Temple's inequality by Wick ordering in two dimensions

(a) A particle in two dimensions has H = −∇² + V with V = x⁴ + x²y²/10 + y⁴/5 − 2x²y + x² + 4y² (ħ²/2m = 1). E₀ is its lowest energy. Enclose E₀ from the mean and variance of H in a Gaussian.
(b) As in (a), with V = x⁴ + x²y²/5 + y⁴/5 − 2x²y + x² + 4y².
(c) As in (a), with V = x⁴ + x²y² + y⁴/5 − 2x²y + x² + 4y².

Bounds are rounded outwards (lower ones down, upper ones up), and energy variances are rounded up. Gaps and percentages come from the rounded numbers as printed.

(a) The ground state is unchanged by every reversal of coordinates that keeps V; let E₁ be the next such level. With V₀ = x² + 49y²/16,
  V − V₀ = (x² − 3y²/20 − 9y/10 − 1/10)² + (71/400)(y² − 54y/71 − 37/142)² + (2/5)(xy − x/4)² + 7x²/40 + (31/355)(y − 711/496)² − 1599/7936
V₀'s first such excited state is the one that grows as y times its Gaussian, at 1 + 7/4 + 7/2 = 25/4, so E₁ ≥ 25/4 − 1599/7936 > 6 = ρ. If E₁ ≥ ρ, then (H − E₀)(H − ρ) ≥ 0, so a state of mean energy η < ρ and variance σ² gives Temple's bounds η − σ²/(ρ − η) ≤ E₀ ≤ η.

If a Gaussian φ² gives x the variance α, the Wick powers :x²: = x² − α, :x³: = x³ − 3αx and :x⁴: = x⁴ − 6αx² + 3α² are orthogonal, with ⟨(:xⁿ:)²⟩ = n!αⁿ. Mixed powers are their products. In them, the constant term of Hφ/φ is η and the rest gives σ².

Take φ = e^(−x² − y²), with variances (1/4, 1/4). Then
  Hφ/φ = x⁴ + x²y²/10 + y⁴/5 − 2x²y − 3x² + 4
    = :x⁴: + (1/10):x²y²: + (1/5):y⁴: − 2:x²y: − (59/40):x²: + (13/40):y²: − (1/2):y: + 557/160
  σ² = (3/32) + (1/10)²(1/64) + (1/5)²(3/32) + 2²(1/32) + (59/40)²(1/8) + (13/40)²(1/8) + (1/2)²(1/4) ≤ 0.571
with 48% of that from :x²:. So η = 557/160 and E₀ ≥ 557/160 − 0.571/(6 − 557/160) > 3.254.

So 3.254 ≤ E₀ ≤ 3.482, a gap of 6.7% of the zero-point energy. Numerically (uncertified) E₀ ≈ 3.3991. On the same scale the lower bound misses it by 4.3%, and the upper by 2.4%.

(b) With V₀ = x² + 4y²,
  V − V₀ = (x² − 3y²/20 − y/2 − 1/4)² + (71/400)(y² − 30y/71 − 115/71)² + (1/2)(xy − x)² + (31/142)(y − 35/31)² − 25/31
V₀'s first such excited state is the one that grows as x² times its Gaussian, at 1 + 2 + 2 + 2 = 7, so E₁ ≥ 7 − 25/31 > 61/10 = ρ.

Take φ = e^(−x² − y²), with variances (1/4, 1/4). Then
  Hφ/φ = x⁴ + x²y²/5 + y⁴/5 − 2x²y − 3x² + 4
    = :x⁴: + (1/5):x²y²: + (1/5):y⁴: − 2:x²y: − (29/20):x²: + (7/20):y²: − (1/2):y: + 279/80
  σ² = (3/32) + (1/5)²(1/64) + (1/5)²(3/32) + 2²(1/32) + (29/20)²(1/8) + (7/20)²(1/8) + (1/2)²(1/4) ≤ 0.564
with 47% of that from :x²:. So η = 279/80 and E₀ ≥ 279/80 − 0.564/(61/10 − 279/80) > 3.271.

So 3.271 ≤ E₀ ≤ 3.488, a gap of 6.4% of the zero-point energy. Numerically (uncertified) E₀ ≈ 3.4072. On the same scale the lower bound misses it by 4.0%, and the upper by 2.4%.

(c) With V₀ = x² + 4y²,
  V − V₀ = (x² − 1/2)² + y⁴/5 + (xy − x)² − 1/4
V₀'s first such excited state is the one that grows as x² times its Gaussian, at 1 + 2 + 2 + 2 = 7, so E₁ ≥ 7 − 1/4 = 27/4 = ρ.

Take φ = e^(−x² − y²), with variances (1/4, 1/4). Then
  Hφ/φ = x⁴ + x²y² + y⁴/5 − 2x²y − 3x² + 4
    = :x⁴: + :x²y²: + (1/5):y⁴: − 2:x²y: − (5/4):x²: + (11/20):y²: − (1/2):y: + 283/80
  σ² = (3/32) + (1/64) + (1/5)²(3/32) + 2²(1/32) + (5/4)²(1/8) + (11/20)²(1/8) + (1/2)²(1/4) ≤ 0.534
with 37% of that from :x²:. So η = 283/80 and E₀ ≥ 283/80 − 0.534/(27/4 − 283/80) > 3.371.

So 3.371 ≤ E₀ ≤ 3.538, a gap of 4.8% of the zero-point energy. Numerically (uncertified) E₀ ≈ 3.4686. On the same scale the lower bound misses it by 2.8%, and the upper by 2.0%.